9 repelling beads joined by 9 springs

Classical beads a to i move in a plane. Each of the springs ab, bc, bd, bg, de, df, dg, gh, gi has the energy r²/2, and each of the 36 pairs of beads adds 1/r², r being their distance. Springs can cross. Enclose the lowest energy E₀.

Bounds are rounded outwards (lower ones down, upper ones up), the best c down, and energies in other dimensions up. Unless stated otherwise, gaps come from the printed bounds, and shares of the gap are rounded so that they add up.

For any w > 0, 1/r² ≥ m(w) − wr²/2 with m = √(2w), and equality at w = 2/r⁴. Giving each pair a weight w leaves Σ m(w) plus a quadratic form in the positions, with the matrix Ω = L − L(w), where L is the springs' graph Laplacian and L(w) that of the weights. So Ω ⪰ 0 proves E₀ ≥ Σ m(w).

Equal weights. The degrees are 1, 4, 1, 4, 1, 1, 4, 1, 1, and det(λ − L) = λ(λ − 1)³(λ − 3)(λ² − 6λ + 3)². Its lowest nonzero root, 0.5505, must cover the eigenvalue 9w of L(w), so w = 0.06116 (rounded down) and E₀ ≥ 12.59.

Paths. There are 9, 15, 12 pairs at graph distances D = 1, 2, 3. Try w = c/D⁴. By Cauchy–Schwarz a pair's r² is at most D times the sum of r² along a shortest path, so it loads each spring there by c/D³, shared equally among such paths. The loads, divided by c, are
bd bg dg: 1 + 4/8 + 4/27 = 1.6481
ab bc de df gh gi: 1 + 3/8 + 4/27 = 1.5231
Loads up to 1 keep Ω ⪰ 0, so c ≈ 0.607. The unrounded c gives m ≈ 1.1016, 0.2754, 0.1224 and E₀ ≥ 15.51. Testing Ω directly allows c = 0.6809, for 16.43.

Free weights. E is convex in the Gram matrix of the beads, so its minimum in 8 dimensions is easy to find, and its unrounded distances give the best w, here rounded down.
pairs | D | r | w | m | r in 2D
ab bc de df gh gi | 1 | 1.367 | 0.572 | 1.0696 | 1.38
bd bg dg | 1 | 1.400 | 0.52 | 1.0198 | 1.42
ac ef hi | 2 | 1.990 | 0.127 | 0.5040 | 1.77
ad ag be bf bh bi cd cg dh di eg fg | 2 | 2.470 | 0.0537 | 0.3277 | 2.29–2.79
ae af ah ai ce cf ch ci eh ei fh fi | 3 | 3.335 | 0.0161 | 0.1794 | 2.36–4.13
Ω has the diagonal 0.129, 1.601, 0.129, 1.601, 0.129, 0.129, 1.601, 0.129, 0.129, and exact elimination finds only the positive pivots 0.129, 0.183, 0.004, 1.05, 0.002, 0.002, 0.01, 0.001. So E₀ ≥ 17.07. Weights of 14 digits (<0.01 s) give 17.09, and with the best of 150 descents in 2D,
17.09 ≤ E₀ ≤ 17.42.

Relative to the upper bound, the gap is 28% with equal weights, 11% with paths, 5.7% with the best c and 1.9% with free weights. The relaxed optimum spans 5 dimensions (numerically), with Σx² = 10.1, 10.1, 1.98, 1.98, 1.98 along its principal axes. The trial has Σx² = 13.9, 13.9. Of the gap, from unrounded values, 2.2% is the quadratic form Ω, and the tangents lose 97.8%, led by the rows of ae (60.5%), ad (24.5%) and ac (12.2%). The best energies found in 1D (28.17) and in 3D (17.13) obey the same bound.